Moment hierarchy for the transverse-field Ising ferromagnet on the staggered dimer square lattice, J = (−0.6, −0.8, −1), h = 2

Spins 1/2 with Pauli matrices X, Y, Z sit on the infinite staggered dimer square lattice. Its 2D cell has two sites (A1, A2), and A2(−1,1) is A2 shifted by (−1,1) cells. Each cell's four bonds form three symmetry classes:
class 1, J₁ = −0.6: A1–A2 (making dimers)
class 2, J₂ = −0.8: A1–A2(−1,1) (making dimers)
class 3, J₃ = −1: A1–A2(−1,0), A1–A2(0,1) (making chains)
H = Σ J ZᵢZⱼ − h Σ Xᵢ counts each bond once, with h = 2. Bound the ground-state energy per site, e.

Bounds and proved ranges are rounded outwards (lower ends down, upper ends up). Gaps and percentages come from the printed numbers.

Let z₁, z₂, z₃ be the means of ⟨ZZ⟩ over each class and x that of ⟨X⟩ over the sites. Then e = −0.3 z₁ − 0.4 z₂ − z₃ − 2x. Squares give a first bound. Products are symmetrized, so that anticommuting strings cancel, and a string outside H is bounded by ±1.
Call A1 site 0 and A2, A2(−1,1), A2(−1,0), A2(0,1) sites 1 to 4, with T₁ = Z₀Z₁, T₂ = Z₀Z₂, T₃ = Z₀Z₃+Z₀Z₄ and T₄ = X₀. For V = −1.31 + 0.15 T₁ + 0.2 T₂ + 0.25 T₃ + T₄,
  0 ≤ V² = 1.7161 − 0.393 T₁ − 0.524 T₂ − 0.655 T₃ − 2.62 T₄ + 0.0225 T₁² + 0.06 T₁T₂ + 0.075 T₁T₃ + 0.3 T₁T₄ + 0.04 T₂² + 0.1 T₂T₃ + 0.4 T₂T₄ + 0.0625 T₃² + 0.5 T₃T₄ + T₄².
On average T₁ = z₁, T₂ = z₂, T₃ = 2z₃, T₄ = x, T₁² = 1, T₁T₂ ≤ 1, T₁T₃ ≤ 2, T₁T₄ = 0, T₂² = 1, T₂T₃ ≤ 2, T₂T₄ = 0, T₃² ≤ 4, T₃T₄ = 0 and T₄² = 1, so −0.393 z₁ − 0.524 z₂ − 1.31 z₃ − 2.62 x ≥ −3.4386.
Multiplying by 0.7634 gives e ≥ −2.62503 + R, with the remainder R = 0.00002 z₁ + 0.00003 z₂ + 0.00006 z₃ + 0.00011 x (rounded away from zero). Since z₁ ≥ −1, z₂ ≥ −1, z₃ ≥ −1 and x ≥ −1, R ≥ −0.00022. So e ≥ −2.6253.

Any state bounds e from above. These repeat a unit along the given cell vectors, perhaps with commuting or disjoint gates on top, so that interval arithmetic can evaluate them on the infinite lattice.
optimized unit | repeated by | e ≤
two unentangled spins | (1,0) (0,1) | −2.2882
two spins with 4 commuting gates exp(−iθSᶻSᶻ), one a bond, in local axes | (1,0) (0,1) | −2.3064
one 16-site cluster | (2,2) (2,−2) | −2.3024
one 16-site cluster joined by four 4-site gates | (2,2) (2,−2) | −2.3082

The matrix ⟨P†Q⟩ over any list of operators is positive semidefinite in every state. A ground state averaged over symmetries keeps its energy, so entries can be equated under translations and 4 point operations, and many vanish or coincide by spin symmetries and time reversal. Optimizing over the remaining entries, or moments, is a semidefinite program, whose dual certificate is verified in interval arithmetic. The list is centred on A1, with 1 included, and reach is the sum of an operator's sites' distances from the centre, in bonds. For example, with A1, A2, A2(−1,1), A2(−1,0) as sites 0 to 3, the matrix's real part includes
P \ Q | Z₀ | Z₁ | Z₂ | Z₃ | iY₀
Z₀ | 1 | z₁ | z₂ | z₃ | x
Z₁ | z₁ | 1 | ⟨Z₁Z₂⟩ | ⟨Z₁Z₃⟩ | 0
Z₂ | z₂ | ⟨Z₁Z₂⟩ | 1 | ⟨Z₁Z₃⟩ | 0
Z₃ | z₃ | ⟨Z₁Z₃⟩ | ⟨Z₁Z₃⟩ | 1 | 0
iY₀ | x | 0 | 0 | 0 | 1

rung | operators added (how many) | moments | e ≥ | relative gap to −2.3082 | uncertified z₁, z₂, z₃, x | seconds
1 | X, Y, Z to reach 1 (15); H's own bond strings to reach 1 (4) | 26 | −2.4154 | 4.6% | 0.60, 0.60, 0.62, 0.69 | <0.1
2 | X, Y, Z to reach 2 (39); H's own bond strings to reach 3 (16) | 115 | −2.3608 | 2.3% | 0.60, 0.61, 0.62, 0.66 | <0.1
3 | other Pauli strings on bonds to reach 1 (32) | 236 | −2.3370 | 1.2% | 0.58, 0.59, 0.60, 0.66 | <0.1
4 | products of spins two steps apart to reach 2 (126) | 894 | −2.3265 | 0.79% | 0.58, 0.59, 0.60, 0.66 | 0.8
5 | three-spin products to reach 2 (162) | 1056 | −2.3230 | 0.64% | 0.57, 0.58, 0.59, 0.66 | 2
6 | X, Y, Z to reach 5 (183); other Pauli strings on bonds to reach 3 (128) | 6950 | −2.3135 | 0.23% | 0.59, 0.60, 0.61, 0.64 | 77
Three-spin products live on connected triples.

Starting from rung 5's −2.3230, each group of operators is either dropped or extended by one shell, and the extensions' gains were used to choose rung 6:
operators | e ≥ if dropped | next reach (how many) | moments | e ≥ if extended
X, Y, Z | −2.3233 | 3 (75) | 2150 | −2.3184
H's own bond strings | −2.3243 | 5 (36) | 1755 | −2.3229
other Pauli strings on bonds | −2.3235 | 3 (128) | 2834 | −2.3204
products of spins two steps apart | −2.3280 | not run | – | –
three-spin products | −2.3265 | not run | – | –
Dropping products of spins two steps apart costs most, 0.005 or 34% of that rung's gap. Of the extensions that were run, that of X, Y, Z gains most, 0.0046 or 31% of that rung's gap. Adding other Pauli strings on bonds gained 0.0238 at first, but only 0.0005 of that is lost by dropping them now.

Rung 6 raises the −2.6253 worked out above to −2.3135, with a separate certificate that isn't printed. So −2.3135 ≤ e ≤ −2.3082, which is 0.0200 to 0.0253 below the unentangled state's −2.2882. Quantum Monte Carlo on 968 sites at temperature 1/10 gives an uncertified −2.3078 ± 0.0006, which is 0.0004 above the upper bound, but within its error of it. Minimizing and maximizing a mean under rung 5 and e ≤ −2.3082 bounds it too.
symmetry-averaged mean | rung 6, uncertified | best trial state | proved range
z₁ | 0.593 | 0.604 | 0.412 to 0.704
z₂ | 0.602 | 0.612 | 0.429 to 0.709
z₃ | 0.612 | 0.621 | not run
x | 0.641 | 0.631 | 0.554 to 0.771
ZZ on A1–A1(1,0) (2 steps) | 0.577 | not run | 0.395 to 0.693
ZZ on A1–A1(1,1) (2 steps) | 0.575 | not run | 0.386 to 0.695
ZZ on A1–A2(1,0) (3 steps) | 0.567 | not run | 0.367 to 0.698
ZZ on A1–A2(−2,0) (3 steps) | 0.569 | not run | not run
ZZ on A1–A1(2,0) (4 steps) | 0.566 | not run | not run

At other values of h, rung 5 and a state with commuting gates, its repeating unit and angles chosen afresh for each row, give these bounds, beside the rung's uncertified means:
h | e ≥ | e ≤ | relative gap | z₁ | z₂ | z₃ | x | ZZ on A1–A1(1,0)
0.5 | −1.7369 | −1.7368 | 0.0058% | 0.98 | 0.98 | 0.98 | 0.15 | 0.98
1 | −1.8487 | −1.8481 | 0.032% | 0.91 | 0.91 | 0.91 | 0.30 | 0.91
1.5 | −2.0407 | −2.0366 | 0.20% | 0.78 | 0.78 | 0.79 | 0.47 | 0.78
2.5 | −2.7016 | −2.6648 | 1.4% | 0.32 | 0.34 | 0.37 | 0.84 | 0.29
3 | −3.1470 | −3.1192 | 0.89% | 0.18 | 0.21 | 0.23 | 0.93 | 0.14
4 | −4.1005 | −4.0912 | 0.23% | 0.10 | 0.12 | 0.14 | 0.97 | 0.05